A two-dimensional exciton with Rashba coupling in both bands

In effective atomic units, H = ½p² + (σ_xp_y − σ_yp_x) + 0.4(τ_xp_y − τ_yp_x) − 1/r describes the relative motion at zero total momentum, with Pauli matrices σ and τ for the two carriers and no exchange. Enclose E, the lowest level with J_z = L_z + (σ_z + τ_z)/2 = 1, in the 2D continuum.

Bounds are rounded outwards (lower ones down, upper ones up), and each ε up to which W ≥ 0 is proved is rounded down. Gaps and percentages come from the printed numbers.

Without the attraction, H₀ has the lowest band ½p² − √((1.4p_y)² + (1.4p_x)²). Its minimum is at |p| = 1.4, where the energy is E₀ = −1.4²/2 = −0.98.

Absorbing the coupling into a matrix gauge field costs at most (1.96 + 1.96)/2, so the diamagnetic inequality gives E ≥ −2 − 1.96 = −3.96. Giving 0.29p² to the attraction puts its lowest level in this sector, n = 1/2, at −2/0.58. Then the band of H₀ − 0.29p² starts at −1.4²/0.84 = −7/3. Together, E ≥ −5.782. From above, the trial function e^(−λr) with n, m, spin = 1/2, 0, ↑↑ has ⟨H⟩ = 0.5λ² − 2λ, and λ = 2 gives E ≤ −2.

To prove E ≥ ε, show that H − ε has no negative eigenvalue. For a share t of the kinetic energy, write H − ε = [t(p² + λ²)/2 − 1/r] + W. The bracket is diagonal in the Sturmians, which are Coulomb functions with the common exponent λ and ⟨1/r⟩ = 1. Its entries are tλn − 1, with n = radial nodes + |m| + ½, so only the first few are negative. If W ≥ 0, then W ≥ WP(PWP)⁻¹PW for any projector P (Aronszajn), and with P on a few Sturmians that leaves a finite matrix. For one function φ, with w = ⟨s, Wφ⟩ on each Sturmian s, the determinant changes sign, so that one negative eigenvalue is lifted, if ⟨φ, Wφ⟩ + Σw²/(tλn − 1) < 0. Sturmians left out of a table have w = 0.

Take t = 0.5, λ = 2.5 and ε = −3.63. Then the band of H₀ − 0.25p² starts at −1.4²/1 = −1.96. That is at least ε + tλ²/2 = −2.0675, so W ≥ 0. For the single Sturmian φ with n, m, spin = 1/2, 0, ↑↑,
  Wφ = [0.625/r + 0.505 + (σ_xp_y − σ_yp_x) + 0.4(τ_xp_y − τ_yp_x)]φ.
The table has each operator's element between s and φ at λ = 1. By scaling, w is their sum with the weights 0.505/2.5 = 0.202, 1 and 0.4, plus 0.625 for s = φ.
s (n, m, spin) | overlap | σ_xp_y − σ_yp_x | τ_xp_y − τ_yp_x | w | tλn − 1 | w²/(tλn − 1)
1/2, 0, ↑↑ | 1/2 | 0 | 0 | 0.72600 | −0.375 | −1.4055
3/2, 0, ↑↑ | −1/2 | 0 | 0 | −0.10100 | 0.875 | 0.011658
3/2, 1, ↑↓ | 0 | 0 | √2/2 | 0.28284 | 0.875 | 0.091427
3/2, 1, ↓↑ | 0 | √2/2 | 0 | 0.70711 | 0.875 | 0.57143
The last column and ⟨φ, Wφ⟩ = 0.72600 add up to −0.0050 < 0. That lifts the bracket's only negative entry, so E ≥ −3.63.

A mixture φ = Σ c·s does better, at t = 0.45, λ = 2.5 and ε = −3.21. Then the band of H₀ − 0.225p² starts at −1.4²/1.1 = −98/55. That covers ε + tλ²/2 = −1.80375. With ⟨X⟩ for ⟨s, Xφ⟩ at λ = 2.5,
  w = ⟨s, Wφ⟩ = 1.375·n·c + 0.085⟨1⟩ + ⟨σ_xp_y − σ_yp_x⟩ + 0.4⟨τ_xp_y − τ_yp_x⟩.
s (n, m, spin) | c | ⟨1⟩ | ⟨σ_xp_y − σ_yp_x⟩ | ⟨τ_xp_y − τ_yp_x⟩ | w | tλn − 1 | w²/(tλn − 1)
1/2, 0, ↑↑ | 15 | 3.0000 | −2.1213 | −0.70711 | 8.1634 | −0.4375 | −152.32
3/2, 0, ↑↑ | 0 | −3.0000 | 0 | 0 | −0.25500 | 0.6875 | 0.0946
3/2, 1, ↑↓ | −1 | −0.600000 | 0 | 10.6066 | 2.1291 | 0.6875 | 6.5936
3/2, 1, ↓↑ | −3 | −1.80000 | 10.6066 | 0 | 4.2661 | 0.6875 | 26.472
5/2, 0, ↑↑ | 0 | 0 | 2.1213 | 0.70711 | 2.4041 | 1.8125 | 3.1888
5/2, 1, ↑↓ | 0 | 0.34641 | 0 | 0 | 0.029445 | 1.8125 | 4.78e-4
5/2, 1, ↓↑ | 0 | 1.03923 | 0 | 0 | 0.088335 | 1.8125 | 0.00431
5/2, 2, ↓↓ | 0 | 0 | −1.7321 | −5.1962 | −3.8106 | 1.8125 | 8.0114
Here Σ cw = 107.5 and the last column sums to −108.0. Their total is negative, so E ≥ −3.21.

Now P takes all Sturmians with n ≤ N. The upper bound is Rayleigh–Ritz's in the same shells, with its own λ, and both are checked in interval arithmetic.
N | functions | λ | t | lower | upper | gap/binding | seconds, given λ
1/2 | 1 | 2.7 | 0.47 | −3.57 | −2.0 | 0.72 | 0.007
3/2 | 4 | 2.5 | 0.45 | −3.199 | −2.96 | 0.11 | 0.007
5/2 | 8 | 2.5 | 0.445 | −3.1596 | −3.141 | 0.0086 | 0.009
9/2 | 16 | 2.5 | 0.444 | −3.154358 | −3.15412 | 1.1e-4 | 0.01
13/2 | 24 | 2.5 | 0.444 | −3.15429597 | −3.1542933 | 1.2e-6 | 0.01
19/2 | 36 | 2.5 | 0.44 | −3.1542952812 | −3.1542952779 | 1.5e-9 | 0.009
The binding energy obeys 2.1742952779 ≤ E₀ − E ≤ 2.1742952812, and relative gaps use its lower end. The earlier lower bounds fall short of the best upper one by 37% (diamagnetic inequality), 121% (shared kinetic energy), 22% (one-function projection) and 2.6% (mixture).

Perturbation theory from −2 adds −1.16 (|m| = 1) at second order. Its total, −3.16000, is below the best lower bound by 0.26% of the binding energy.

At N = 9/2 and λ = 2.5, a small t leaves more Sturmians with tλn < 1, and a large t makes W ≥ 0 fail sooner:
t | 1/(tλ) | W ≥ 0 is proved up to ε = | lower
0.04 | 10.0 | −1.146 | none found
0.1 | 4.00 | −1.402 | −3.1585
0.2 | 2.00 | −1.850 | −3.15500
0.444 | 0.901 | −3.151 | −3.154358
0.72 | 0.556 | −5.750 | −5.76

The best Ritz function's moments (uncertified), with the first trial's in brackets, are ⟨1/r⟩ ≈ 4.01 (4.00), ⟨r⟩ ≈ 0.495 (0.500), ⟨σ_xp_y − σ_yp_x⟩ ≈ −1.79 (0), ⟨τ_xp_y − τ_yp_x⟩ ≈ −1.27 (0), ⟨σ_z⟩ ≈ 0.562 (1.00) and ⟨σ·τ⟩ ≈ 0.933 (1.00). The weights of abs(m) = 0, 1 and 2 are 0.71895, 0.24734 and 0.03371.

Varying a factor on the coupling:
factor | E₀ | binding at least | at most
0.3 | −0.0882 | 2.0161 | 2.0162
0.7 | −0.4802 | 2.0865 | 2.0866
1 | −0.98 | 2.1742 | 2.1743
1.4 | −1.9208 | 2.3296 | 2.3297

The sector's lowest level of H + g(σ_xp_y − σ_yp_x) is concave in g, and its slope is the mean ⟨σ_xp_y − σ_yp_x⟩. So the chords between lower bounds at ±g and E ≤ −3.1542952779 enclose that mean.
g | lower at g | lower at −g | mean ≥ | ≤
0.3 | −3.7447735051 | −2.6768954978 | −1.97 | −1.59
0.03 | −3.2085266512 | −3.1011857512 | −1.808 | −1.770
0.003 | −3.1596682063 | −3.1489335735 | −1.7910 | −1.7872